Proving the ground-state spin of a seven-site cluster with 12 bonds as the repulsion varies

The seven sites have one orbital each, and the 12 bonds are 1–2–3–4–5–6, 1–7, 2–6, 2–7, 3–6, 4–6, 4–7 and 5–7. The Hamiltonian is H = −t Σ hᵢⱼ + U Σ nᵢ↑nᵢ↓, where hᵢⱼ = Σσ (c†ᵢσ cⱼσ + h.c.) hops along a bond. Here t = −1, so energies are in units of |t|.

E(S) is the finite model's lowest energy with six electrons and total spin S. Which spin is lowest at each point of 12 ≤ U ≤ 24?

Lower bounds are rounded down, intervals where the spin is proved are rounded inwards, and those that contain a crossing outwards. Percentages come from the printed intervals.

The one-electron levels are −2.247, −1.596, −1.167, −0.555, 0.802, 1.209 and 3.554, so six free electrons close a shell below a gap of 0.612. Values on a grid prove nothing in between, but each E is a minimum of functions linear in U, and so is concave. It therefore lies above the chord through any two lower bounds, between their points, and below the straight line ⟨H(U)⟩ of any one trial state, whose slope is that state's number of doubly occupied sites. The lower bounds below come from verified Cholesky factorizations (the numbers of multiplets are 490 for S = 0 and 588 for S = 1; 0.5 s in all), and the lines from the lowest state at each point, rounded upwards.

U | E(0) ≥ | line above E(0) | E(1) ≥ | line above E(1) | other spins ≥
12 | −4.3207 | −5.6609 + 0.1117U | −4.2050 | −5.2653 + 0.0884U | −3.8539
16 | −3.9802 | −5.0141 + 0.0647U | −3.9431 | −4.7163 + 0.0484U | −3.7300
18 | −3.8651 | −4.7877 + 0.0513U | −3.8577 | −4.5354 + 0.0377U | −3.6982
20 | −3.7728 | −4.6038 + 0.0416U | −3.7904 | −4.3925 + 0.0302U | −3.6738
24 | −3.6344 | −4.3248 + 0.0288U | −3.6911 | −4.1819 + 0.0205U | −3.6386

The lines above E(1) from U = 20 and 24 meet at U ≈ 21.711, at a height of −3.7368. The nearest rival chord, under E(0), is at −3.7136 there and clears both ends too, so S = 1 on that whole interval. Between U = 18 and 20, the chord under E(1) minus the line −4.7877 + 0.0513U above E(0) goes from 0.0066 to −0.0287, which gives S = 0 from 18 up to 18.37. Between U = 20 and 18, the chord under E(0) minus the line −4.3925 + 0.0302U above E(1) goes from 0.0157 to −0.0162, which gives S = 1 from 20 down to 19.016. The points were chosen one at a time, each near the middle of a long stretch that was still open. Using every interval's chords and the lines from its two ends, they decide this much:

point added | proved | share of the range left open
12 and 24 | S = 0 on (12, 13.67); S = 1 on (22.49, 24) | 74%
20 | S = 0 on (12, 13.92); S = 1 on (19.59, 24) | 47%
16 | S = 0 on (12, 17.34); S = 1 on (19.28, 24) | 16%
18 | S = 0 on (12, 18.37); S = 1 on (18.99, 24) | 5.2%

The singlet and the triplet cross somewhere in 18.37 ≤ U ≤ 18.99. At U = 18 their lines' slopes are 0.0513 and 0.0377, so raising U favours the triplet.